Ground-state bootstrap of a soft mode with two components

On the whole of ℝ², with ħ = 1, H = ½(p_x² + p_y²) + V and
  V = 0.25(x² + y²) − 0.1(x² + y²)² + 0.5x²y² + 0.1(x² + y²)³.
Bound the ground energy E₀ on both sides.

Bounds, including derived ones, are rounded outwards (lower ones down, upper ones up). Widths and growth factors come from the printed numbers, and keep two significant digits.

Expanded, V = 0.1x⁶ + 0.3x⁴y² + 0.3x²y⁴ + 0.1y⁶ − 0.1x⁴ + 0.3x²y² − 0.1y⁴ + 0.25x² + 0.25y². The ground state is invariant under y → −y, x → −x and (x, y) → (y, x). The partial derivatives of V are
  V_x = 0.6x⁵ + 1.2x³y² + 0.6xy⁴ − 0.4x³ + 0.6xy² + 0.5x
  V_y = 0.6x⁴y + 1.2x²y³ + 0.6y⁵ + 0.6x²y − 0.4y³ + 0.5y
Stationarity, ⟨[H, O]⟩ = 0, gives
  O = xp_x: ⟨p_x²⟩ = 0.6⟨x⁶⟩ + 1.2⟨x⁴y²⟩ + 0.6⟨x²y⁴⟩ − 0.4⟨x⁴⟩ + 0.6⟨x²y²⟩ + 0.5⟨x²⟩
So E₀ = ⟨ε⟩, with ε = 0.4x⁶ + 1.2x⁴y² + 1.2x²y⁴ + 0.4y⁶ − 0.3x⁴ + 0.9x²y² − 0.3y⁴ + 0.5x² + 0.5y².

Every state has ⟨O†O⟩ ≥ 0, and the ground state also has ⟨O†[H, O]⟩ ≥ 0, as O cannot lower its energy. For O = ∂_x + W, with a polynomial W, these are ⟨P⟩ ≥ 0 and ⟨N⟩ ≥ 0, where
  P = xV_x + W² − W_x, N = ½V_xx − 2WV_x + 0.5|∇W|², and likewise in the other variables.

From below:
  O = ∂_x + 0.98x + 0.16x³ + 0.35xy²: P₁ = 0.6256x⁶ + 1.312x⁴y² + 0.7225x²y⁴ − 0.0864x⁴ + 1.286x²y² + 0.9804x² − 0.35y² − 0.98
  O = ∂_y + 0.98y + 0.35x²y + 0.16y³: P₂ = 0.7225x⁴y² + 1.312x²y⁴ + 0.6256y⁶ + 1.286x²y² − 0.0864y⁴ − 0.35x² + 0.9804y² − 0.98
  ε − 0.5P₁ − 0.5P₂ = 0.0872x⁶ + 0.18275x⁴y² + 0.18275x²y⁴ + 0.0872y⁶ − 0.2568x⁴ − 0.386x²y² − 0.2568y⁴ + 0.1848x² + 0.1848y² + 0.98
This equals 0.972 + Σ vᵀGv, where the positive pivots of G's Gaussian elimination show that it is a sum of squares:
  v = (y², x², 1), G = [0.0032, 0.003, −0.0046; 0.003, 0.0032, −0.0046; −0.0046, −0.0046, 0.008], pivots ≈ 0.0032, 3.9×10⁻⁴, 0.0012
  v = (xy², x³, x), G = [0.05155, 0.065625, −0.098; 0.065625, 0.0872, −0.13; −0.098, −0.13, 0.194], pivots ≈ 0.052, 0.0037, 1.8×10⁻⁴
  v = (y³, x²y, y), G = [0.0872, 0.0656, −0.13; 0.0656, 0.0515, −0.098; −0.13, −0.098, 0.194], pivots ≈ 0.087, 0.0021, 1.7×10⁻⁴
Hence E₀ ≥ 0.972.

From above:
  O = ∂_x + 2.1x: N₃ = −2.52x⁶ − 5.04x⁴y² − 2.52x²y⁴ + 3.18x⁴ − 0.72x²y² + 0.3y⁴ − 2.7x² + 0.3y² + 2.455
  O = ∂_y + 2.1y: N₄ = −2.52x⁴y² − 5.04x²y⁴ − 2.52y⁶ + 0.3x⁴ − 0.72x²y² + 3.18y⁴ + 0.3x² − 2.7y² + 2.455
  −ε − 0.3N₃ − 0.3N₄ = 0.356x⁶ + 1.068x⁴y² + 1.068x²y⁴ + 0.356y⁶ − 0.744x⁴ − 0.468x²y² − 0.744y⁴ + 0.22x² + 0.22y² − 1.473
This equals −1.7 + Σ vᵀGv:
  v = (y², x², 1), G = [0.134, 0.132, −0.162; 0.132, 0.134, −0.162; −0.162, −0.162, 0.227], pivots ≈ 0.13, 0.0040, 0.030
  v = (xy², x³, x), G = [0.778, 0.145, −0.183; 0.145, 0.356, −0.439; −0.183, −0.439, 0.544], pivots ≈ 0.78, 0.33, 0.0026
  v = (y³, x²y, y), G = [0.356, 0.145, −0.439; 0.145, 0.778, −0.183; −0.439, −0.183, 0.544], pivots ≈ 0.36, 0.72, 0.0026
Hence E₀ ≤ 1.7.

From above:
  O = ∂_x − 1.2x + 1.2x³ + 2.2xy²: P₅ = 2.04x⁶ + 6.48x⁴y² + 5.44x²y⁴ − 3.28x⁴ − 4.68x²y² − 1.66x² − 2.2y² + 1.2
  O = ∂_x + 1.8x: N₆ = −2.16x⁶ − 4.32x⁴y² − 2.16x²y⁴ + 2.94x⁴ − 0.36x²y² + 0.3y⁴ − 2.4x² + 0.3y² + 1.87
  O = ∂_y − 1.2y + 2.2x²y + 1.2y³: P₇ = 5.44x⁴y² + 6.48x²y⁴ + 2.04y⁶ − 4.68x²y² − 3.28y⁴ − 2.2x² − 1.66y² + 1.2
  O = ∂_y + 1.8y: N₈ = −2.16x⁴y² − 4.32x²y⁴ − 2.16y⁶ + 0.3x⁴ − 0.36x²y² + 2.94y⁴ + 0.3x² − 2.4y² + 1.87
  −ε − 0.07P₅ − 0.32N₆ − 0.07P₇ − 0.32N₈ = 0.1484x⁶ + 0.0392x⁴y² + 0.0392x²y⁴ + 0.1484y⁶ − 0.5072x⁴ − 0.0144x²y² − 0.5072y⁴ + 0.4422x² + 0.4422y² − 1.3648
This equals −1.3648 + 0.06x²y² + Σ vᵀGv:
  v = (x³, x), G = [0.1484, −0.2536; −0.2536, 0.4422], pivots ≈ 0.15, 0.0088
  v = (y³, x²y, y), G = [0.1484, 0.0196, −0.2536; 0.0196, 0.0392, −0.0372; −0.2536, −0.0372, 0.4422], pivots ≈ 0.15, 0.037, 0.0084
Hence E₀ ≤ 1.3648.

Give weight 1 to x and y and weight 3 to each momentum. Both conditions, for all O up to a total weight, and stationarity, for products of two such O, form a semidefinite program in the moments. Its least and greatest ⟨H⟩ bound E₀, and its duals are checked exactly. The width between the bounds is relative to the zero-point energy, E₀ − min V ≈ 1.02.

constraints | free moments | lower | upper | width | seconds
⟨V⟩ with position moments only | 5 | −0.0001 | none | — | 0.02
weight 3, without ⟨O†[H, O]⟩ ≥ 0 | 5 | 0.977 | none | — | 0.03
weight 3 (12 operators) | 7 | 0.977 | 1.346 | 0.36 | 0.05
weight 4 (21 operators) | 12 | 1.008 | 1.041 | 0.032 | 0.09
weight 5 (33 operators) | 18 | 1.02388 | 1.0262 | 0.0023 | 0.1
weight 6 (51 operators) | 24 | 1.024717 | 1.024819 | 1.0×10⁻⁴ | 0.2
weight 7 (75 operators) | 33 | 1.02474818 | 1.02474833 | 1.5×10⁻⁷ | 0.5

Trial states give E₀ ≤ 1.039 (Hartree product) and E₀ ≤ 1.02474824 (44 oscillator states a variable). The bootstrap's upper bound passes the first at weight 5.

With constraints left out at weight 5, each bound's distance from the opposite end of the best interval, [1.02474818, 1.02474824], grows by the factor in brackets:

restriction | lower | upper
momenta appear in no product | 1.0195 (×6.0) | 1.291 (×180)
no O above weight 3 mixes variables | 1.0155 (×11) | 1.120 (×66)
⟨O†O⟩ only without momenta | 0.662 (×420) | 1.134 (×75)
⟨O†[H, O]⟩ ≥ 0 only to weight 4, stationarity kept | 1.02388 (×1.0) | 1.0346 (×6.8)
⟨O†O⟩ only to weight 4 | 1.009 (×18) | 1.040 (×11)

The same constraints bound other means. The further columns are uncertified.

mean of | certified at weight 5 | a loose optimum at weight 3, without ⟨O†[H, O]⟩ ≥ 0 | Hartree product state
x² | [0.3766, 0.3788] | 0.3875 | 0.37
x²y² | [0.1228, 0.1244] | 0.14 | 0.13
x⁴ | [0.3896, 0.3932] | 0.4593 | 0.37
p_x² | [0.6835, 0.6855] | 0.65 | 0.70

The loose optimum has ⟨x⁴⟩/⟨x²⟩² = 3.06, while the true ratio is in [2.715, 2.773]. The covariance of x² and y² is in [−0.0207, −0.0174], so they are anticorrelated. The harmonic approximation min V + ½Σω, with min V ≈ 0 and ω ≈ 0.71, 0.71, gives 0.71, which is provably too low.